Lowest level of a polyomino of 16 squares with repulsive and attractive walls

· · A · · ·
B C D E F G
H I J K L ·
· M N O P ·

In the union of these 16 unit squares, a particle has the energy ∫|∇ψ|² + ∮αψ², so that ∂ψ/∂n + αψ = 0 on the boundary. Here α = −1 along the top of EFG; and α = 3 on every other wall. Bound the lowest eigenvalue λ, in the continuum, and decide its sign. How does λ respond to a change of one wall?

Bounds are rounded outwards (lower ones down, upper ones up). Gaps come from the printed numbers.

A constant ψ gives λ ≤ (3×17 − 1×3)/16 = 3. Along a straight run of squares, the energy per unit probability is at least the lowest level of an interval with the same length and end coefficients.

direction | runs | length | α at the ends | level ≥
along x | A | 1 | 3, 3 | 3.906
along x | BCDEFG | 6 | 3, 3 | 0.222
along x | HIJKL | 5 | 3, 3 | 0.308
along x | MNOP | 4 | 3, 3 | 0.455
along y | ADJN | 4 | 3, 3 | 0.455
along y | BH | 2 | 3, 3 | 1.421
along y | CIM | 3 | 3, 3 | 0.741
along y | EKO, FLP | 3 | −1, 3 | −0.995
along y | G | 1 | −1, 3 | −0.610

No square's two runs are cheaper than E's, so slicing gives λ ≥ −0.773.

From above, try a piecewise bilinear ψ with these corner values:

 ·  ·  0  0  ·  ·  ·
 0  0  1  4 19 18  5
 0  1  2  5  7  4  1
 0  0  1  2  2  1  ·
 ·  0  0  1  0  0  ·

Summed over A to P, ∫|∇ψ|² = (60 + 4 + 12 + 60 + 784 + 1042 + 970 + 4 + 12 + 52 + 106 + 124 + 4 + 12 + 16 + 16)/6 = 1639/3 and ∫ψ² = (84 + 4 + 42 + 354 + 3106 + 5704 + 2224 + 4 + 42 + 250 + 628 + 502 + 4 + 42 + 64 + 28)/36 = 6541/18. The integral of ψ² is 1919/3 where α = −1 and 94/3 where α = 3. So λ ≤ 12/6541 ≤ 0.001835.

Hersch's method gives each shared edge its own number p, and adds p∫ψ² over that edge to the energy on one side and −p∫ψ² on the other, which changes nothing in total. Each square then separates into intervals with these Robin coefficients at their ends (α at walls), and λ is at least the lowest square's level. The table gives each interval's two coefficients and its ground state, with rounded constants and coordinates measured within the square, and adds up the exact levels, each rounded down.

square | x ends: ground state | y ends: ground state | level ≥
A | (3, 3): sin(1.98x + 0.58) | (−2.05, 3): sinh(2.04(1−y) + 0.83) | 3.906 − 4.149 = −0.243
B | (3, −1.26): sinh(1.15x + 0.41) | (−0.22, 3): sin(1.03(1−y) + 0.33) | −1.330 + 1.060 = −0.270
C | (1.26, −1.25): sinh(1.25x + 2.7) | (−0.08, 3): sin(1.14(1−y) + 0.36) | −1.561 + 1.295 = −0.266
D | (1.25, −1.49): cosh(1.50x + 1.2) | (0.67, 2.05): cos(1.41y − 0.44) | −2.261 + 1.991 = −0.270
E | (1.49, −0.13): sin(0.888x + 0.54) | (0.84, −1): cosh(1.03y + 1.2) | 0.788 − 1.053 = −0.265
F | (0.13, 0.59): cos(0.798x − 0.16) | (1.32, −1): sinh(0.953y + 0.91) | 0.636 − 0.909 = −0.273
G | (−0.59, 3): sin(0.593(1−x) + 0.20) | (3, −1): sinh(0.781y + 0.27) | 0.351 − 0.610 = −0.259
H | (3, −1.48): sinh(1.42x + 0.51) | (3, 0.22): sin(1.32y + 0.41) | −2.015 + 1.745 = −0.270
I | (1.48, −1.07): sinh(1.02x + 0.85) | (0.89, 0.08): cos(0.881y − 0.79) | −1.041 + 0.776 = −0.265
J | (1.07, −0.47): sin(0.284x + 0.26) | (0.9, −0.67): sinh(0.589y + 0.78) | 0.080 − 0.347 = −0.267
K | (0.47, −0.05): cos(0.589x − 0.67) | (1.11, −0.84): sinh(0.781y + 0.87) | 0.346 − 0.610 = −0.264
L | (0.05, 3): sin(1.22(1−x) + 0.39) | (1.19, −1.32): cosh(1.33y + 1.4) | 1.498 − 1.770 = −0.272
M | (3, −0.72): sin(0.261x + 0.087) | (3, −0.89): sinh(0.576y + 0.19) | 0.068 − 0.332 = −0.264
N | (0.72, −0.35): sin(0.324x + 0.42) | (3, −0.9): sinh(0.597y + 0.20) | 0.104 − 0.357 = −0.253
O | (0.35, 0.32): cos(0.796x − 0.41) | (3, −1.11): sinh(0.950y + 0.33) | 0.634 − 0.903 = −0.269
P | (−0.32, 3): sin(0.939(1−x) + 0.30) | (3, −1.19): sinh(1.06y + 0.37) | 0.881 − 1.127 = −0.246

Hence λ ≥ −0.273, set by F. Subdividing tightens this. Each row below uses the optimal p on its grid for the lower bound, and Rayleigh–Ritz with piecewise biquadratic functions for the upper one. The best trial state's kinetic energy is 1.59. Graded parts grow as 1:3:5:… from both ends.

parts per side | numbers p | functions | lower | upper | gap/kinetic energy | time
1 | 22 | 85 | −0.267 | −0.175 | 5.8% | 10 ms
2 equal | 108 | 297 | −0.236 | −0.192 | 2.8% | 20 ms
4 graded | 472 | 1105 | −0.213 | −0.200 | 0.82% | 70 ms
8 graded | 1968 | 4257 | −0.2051 | −0.2018 | 0.21% | 0.2 s
16 graded | 8032 | 16705 | −0.20289 | −0.20205 | 0.053% | 1.2 s

The attraction pulls λ below zero, which row 1 above is the first to prove.

With a single wall changed, the same two methods give these enclosures of λ, for seven of the twelve walls.

wall | α | lower | upper
top of EFG | −1 → 0 | 0.8304 | 0.8312
bottom of H | 3 → 0 | −0.2039 | −0.2023
right of G | 3 → 0 | −0.5344 | −0.5335
top of A | 3 → 0 | −0.2048 | −0.2033
right of LP | 3 → 0 | −0.2905 | −0.2890
top of BC | 3 → 0 | −0.2091 | −0.2075
right of A | 3 → 0 | −0.2351 | −0.2341